A parabolic quantum dot with Dresselhaus coupling in a magnetic field

An electron in the continuum plane has H = ½π² + 18r² + 0.75(σ_xπ_x − σ_yπ_y) + σ_z, with π = p + 1.75(−y, x) for a field B = 3.5, Pauli matrices σ and ħ = m = e = 1. Enclose E, the second level with J = L_z − σ_z/2 = 1/2.

Bounds, including intermediate ones, are rounded outwards (lower ones down, upper ones up). Relative gaps and percentages come from the printed numbers.

The Fock–Darwin frequencies are Ω = √(36 + 3.0625) = 6.25 and Ω ± B/2 = 8 and 4.5. With n₊ and n₋ circular quanta, L_z = n₊ − n₋ and the energy is 6.25 + 8n₊ + 4.5n₋ + σ_z. The coupling raises n₊ while turning ↓ to ↑, with the squared element (0.75·8)²(n₊ + 1)/6.25 = 5.76(n₊ + 1), and raises n₋ while turning ↑ to ↓, with 1.8225(n₋ + 1). The sector is a chain with energies aᵢ and bonds bᵢ from i to i + 1:
i | n₊, n₋, spin | aᵢ | bᵢ²
0 | 0, 0, ↓ | 5.25 | 5.76
1 | 1, 0, ↑ | 15.25 | 1.8225
2 | 1, 1, ↓ | 17.75 | 11.52
3 | 2, 1, ↑ | 27.75 | 3.645
4 | 2, 2, ↓ | 30.25 | 17.28
5 | 3, 2, ↑ | 40.25 | 5.4675
6 | 3, 3, ↓ | 42.75 | 23.04
7 | 4, 3, ↑ | 52.75 | 7.29

Cutting the chain gives upper bounds. For lower bounds, Cauchy–Schwarz trades each bond b of the tail for shifts −w and −b²/w of its two sites. If the tail then stays above ε, there are at most as many levels below ε as negative pivots dᵢ = aᵢ − ε − bᵢ²/dᵢ₊₁.

Keep 3 sites, with w alternating between 0.92 and 0.26 from b₂ on. Site 3 becomes 27.75 − 0.26 − 11.52/0.92 ≥ 14.96, and site 4 becomes 30.25 − 0.92 − 3.645/0.26 ≥ 15.31. Every two sites these rise by 6.2 and 5.5. At ε = 14.90:
  d₂ = 2.85 − 0.92 ≈ 1.93
  d₁ = 0.35 − 1.8225/1.93 ≈ −0.5943
  d₀ = −9.65 + 5.76/0.5943 ≈ 0.042
With one negative pivot, E ≥ 14.90. The plain cut at ε = 15.14 has
  d₂ = 2.61
  d₁ = 0.11 − 1.8225/2.61 ≈ −0.58828
  d₀ = −9.89 + 5.76/0.58828 ≈ −0.099
With two negative pivots, E ≤ 15.14.

Keep 6 sites, with w alternating between 0.21 and 0.62 from b₅ on. Site 6 becomes 42.75 − 0.62 − 5.4675/0.21 ≥ 16.0942857, and site 7 becomes 52.75 − 0.21 − 23.04/0.62 ≥ 15.3787096. Every two sites these rise by 3.8 and 3.2. At ε = 14.9034244:
  d₅ = 25.3465756 − 0.21 ≈ 25.1366
  d₄ = 15.3465756 − 17.28/25.1366 ≈ 14.65913
  d₃ = 12.8465756 − 3.645/14.65913 ≈ 12.597925
  d₂ = 2.8465756 − 11.52/12.597925 ≈ 1.9321393
  d₁ = 0.3465756 − 1.8225/1.9321393 ≈ −0.59667937
  d₀ = −9.6534244 + 5.76/0.59667937 ≈ 0.0000014
With one negative pivot, E ≥ 14.9034244. The plain cut at ε = 14.9034267 has
  d₅ = 25.3465733
  d₄ = 15.3465733 − 17.28/25.3465733 ≈ 14.66482434
  d₃ = 12.8465733 − 3.645/14.66482434 ≈ 12.598019351
  d₂ = 2.8465733 − 11.52/12.598019351 ≈ 1.9321438426
  d₁ = 0.3465733 − 1.8225/1.9321438426 ≈ −0.596679454
  d₀ = −9.6534267 + 5.76/0.596679454 ≈ −0.0000023
With two negative pivots, E ≤ 14.9034267.

In exact arithmetic, with gaps relative to the oscillator energy 6.25:
sites | first w | lower | upper | relative gap | seconds
2 | 0.97 | 14.87 | 15.80 | 0.15 | 0.04
3 | 0.92 | 14.90 | 15.14 | 0.038 | 0.04
4 | 0.25 | 14.9033 | 14.9089 | 9.0e-4 | 0.04
5 | 0.69 | 14.90342 | 14.90368 | 4.2e-5 | 0.04
6 | 0.21 | 14.9034244 | 14.9034267 | 3.7e-7 | 0.04
8 | 0.19 | 14.90342454872 | 14.90342454897 | 4.0e-11 | 0.04

The eigenstate's weights on sites 0 to 5 are about 0.0390, 0.6305, 0.3078, 0.0223, 3.8e-4 and 1.0e-5 (uncertified). They give ⟨σ_z⟩ ≈ 0.306. Second-order perturbation theory from site 1 gives 15.25 + 5.76/10 − 1.8225/2.5 ≈ 15.097, which is above the best upper bound by 3.1% of 6.25.

The lowest level at six values of J:
J | without the coupling | lower | upper
3/2 | 13.25 | 12.19441 | 12.19442
1/2 | 5.25 | 4.69659 | 4.69660
−1/2 | 7.25 | 6.58086 | 6.58087
−3/2 | 11.75 | 10.61241 | 10.61242
−5/2 | 16.25 | 14.72952 | 14.72953
−7/2 | 20.75 | 18.89743 | 18.89744
Of these, J = 1/2 is the lowest. Any other J has n₊ ≥ 2 or n₋ ≥ 4, so its quanta carry at least 16. Completing squares with a share 0.2 of that energy absorbs the coupling, and leaves at least 6.25 + 0.8·16 + min(−1 − 0.72/0.2, 1 − 0.405/0.2) ≥ 14.450, so J = 1/2 is the ground state.